Classical spins with off-diagonal, Dzyaloshinskii–Moriya and single-ion terms on the kagome lattice, with J₁, Γ₁, D₁ and A

The infinite kagome lattice consists of the integer points (x, y) with x and y not both even, with metric R² = x² + xy + y². Each site has a classical unit vector S in three dimensions, and each pair of class 1 has the energy J₁ S·S′ − Γ₁ n_αn_β(S_αS′_β + S_βS′_α) + D₁ n·(S×S′). For the separation (x, y) from S to S′, n is the shortest integer vector along (x + y, −x, −y), and α, β are the axes on which n is not zero. Each site adds A(S_x + S_y + S_z)².

class | R² | example | pairs per site
1 | 1 | (1,0) to (0,1) | 2

Bound the ground-state energy per site, E₀, for (J₁, Γ₁, D₁, A) = (5, 3, −2, −3), (−5, 6, −6, −2), (−5, 5, −1, −2) and (3, 5, −5, −2).

Decimal bounds, including those on singular values, are rounded outwards (lower ones down, upper ones up). Gaps come from the printed bounds.

The Luttinger–Tisza method relaxes |S| = 1 on every site to ⟨|S|²⟩ = 1 on average. The energy is then a quadratic form in Fourier modes, so E₀ ≥ min λ(k), where λ is the lowest eigenvalue of Λ = ½ Σ M e^(ik·r), summed over the separations r from one sublattice to another, with M the matrix of a bond S·MS′ (and twice the single-ion matrix at r = 0). Here k·r = ux + vy, and the sublattices are those of (0,1), (1,0) and (1,1). The nonzero upper entries are
Λ(1x,1x) = Λ(1x,1y) = Λ(1x,1z) = Λ(1y,1y) = Λ(1y,1z) = Λ(1z,1z) = Λ(2x,2x) = Λ(2x,2y) = Λ(2x,2z) = Λ(2y,2y) = Λ(2y,2z) = Λ(2z,2z) = Λ(3x,3x) = Λ(3x,3y) = Λ(3x,3z) = Λ(3y,3y) = Λ(3y,3z) = Λ(3z,3z) = A
Λ(1x,2x) = Λ(1y,2y) = Λ(1z,2z) = J₁ cos(u−v)
Λ(1x,2y) = Λ(1x,2z) = D₁ i sin(u−v)
Λ(1x,3x) = Λ(1y,3y) = Λ(1z,3z) = J₁ cos u
Λ(1x,3y) = Λ(1y,3x) = Γ₁ cos u
Λ(1x,3z) = Λ(1y,3z) = D₁ i sin u
Λ(1y,2x) = Λ(1z,2x) = −D₁ i sin(u−v)
Λ(1y,2z) = Λ(1z,2y) = Γ₁ cos(u−v)
Λ(1z,3x) = Λ(1z,3y) = −D₁ i sin u
Λ(2x,3x) = Λ(2y,3y) = Λ(2z,3z) = J₁ cos v
Λ(2x,3y) = Λ(2z,3y) = −D₁ i sin v
Λ(2x,3z) = Λ(2z,3x) = Γ₁ cos v
Λ(2y,3x) = Λ(2y,3z) = D₁ i sin v

Symmetric points of the zone, with some exact eigenvalues, are:
k₁ = (0°, 0°): −J₁ − Γ₁, and eight more
k₂ = (90°, 0°): Γ₁ − J₁, and eight more
k₃ = (−60°, 60°): (J₁ + Γ₁)/2, and eight more

For (5, 3, −2, −3), the largest singular value of M is at most 8.589 in class 1, and the single-ion term is at least −9, so term by term E₀ ≥ −2·8.589 − 9 ≥ −26.18.
In floating point, λ = −16.3431, −16.4461, −16.3964 at the symmetric points. The least found is −16.4461, at k₂. A grid of N steps along each reciprocal period misses at most B(2π/N)²/8, where B sums bounds on Λ's second derivatives in those phases. With B = 10, the grids N = 8, 64, 8192 (refined only where needed, in interval arithmetic) each have the least λ = −16.4461, and so prove E₀ ≥ −17.22, −16.459, −16.4462, in 1 s. The eigenvector at (90°, 0°) would need |S|² = (0.048, 1.476, 1.476) on the sublattices.
Noncoplanar spins, optimized in the 6-site cell with periods (2,0), (−2,4) (directions not listed), have energies per site, coupling by coupling, of (−3.2277, −1.7585, −1.3295, −8.3168) and E ≤ −14.6325. So −16.4462 ≤ E₀ ≤ −14.6325. Relative to the size of the upper bound, the gaps were 79% (terms) and 12% (Luttinger–Tisza).

For (−5, 6, −6, −2), the largest singular value of M is at most 11.718 in class 1, and the single-ion term is at least −6, so term by term E₀ ≥ −2·11.718 − 6 ≥ −29.44.
Here λ = −14.9061, −19.8388, −16.8767 at the symmetric points. The least found is −19.8388, at k₂. With B = 17, the grids N = 8, 64, 8192 each have the least λ = −19.83875, and so prove E₀ ≥ −21.2, −19.860, −19.8388, in 0.2 s.
Noncoplanar spins, optimized in the 12-site cell with periods (4,0), (0,4) (directions not listed), have energies (−2.61785, −3.42901, −11.31722, −2.45998) and E ≤ −19.8240. So −19.8388 ≤ E₀ ≤ −19.8240. The gaps were 49% (terms) and 0.075% (Luttinger–Tisza).

For (−5, 5, −1, −2), the largest singular value of M is 10 in class 1, and the single-ion term is at least −6, so term by term E₀ ≥ −2·10 − 6 = −26.
Here λ = −14.0102, −10.6552, −8.2821 at the symmetric points. The least found is −14.0102, at k₁. With B = 11, the grids N = 8, 64, 8192 each have the least λ = −14.0102, and so prove E₀ ≥ −14.86, −14.024, −14.0103.
Noncoplanar spins with periods (2,0), (0,2), pointing along [1802,−687,−530] at (1,0); [589,−309,−46] at (0,1); [1482,−1078,−801] at (1,1), have energies (−9.5480, −4.1010, 0, −0.1654) and E ≤ −13.8144. So −14.0103 ≤ E₀ ≤ −13.8144. The gaps were 88% (terms) and 1.4% (Luttinger–Tisza).

For (3, 5, −5, −2), the largest singular value of M is at most 11.459 in class 1, and the single-ion term is at least −6, so term by term E₀ ≥ −2·11.459 − 6 ≥ −28.92.
Here λ = −13.2982, −15.3527, −15.3899 at the symmetric points. The least found is −15.4516, at k = (58°, 0°). With B = 13, the grids N = 8, 64, 8192 have the least λ = −15.4171, −15.4510, −15.4516, and so prove E₀ ≥ −16.42, −15.467, −15.4517, in 0.6 s. The eigenvector there would need |S|² = (1.46, 0.77, 0.77) on the sublattices.
Noncoplanar spins, optimized in the 6-site cell with periods (2,0), (−2,4) (directions not listed), have energies (−1.2765, −3.3225, −6.6342, −4.1167) and E ≤ −15.3499. So −15.4517 ≤ E₀ ≤ −15.3499. The gaps were 88% (terms) and 0.66% (Luttinger–Tisza).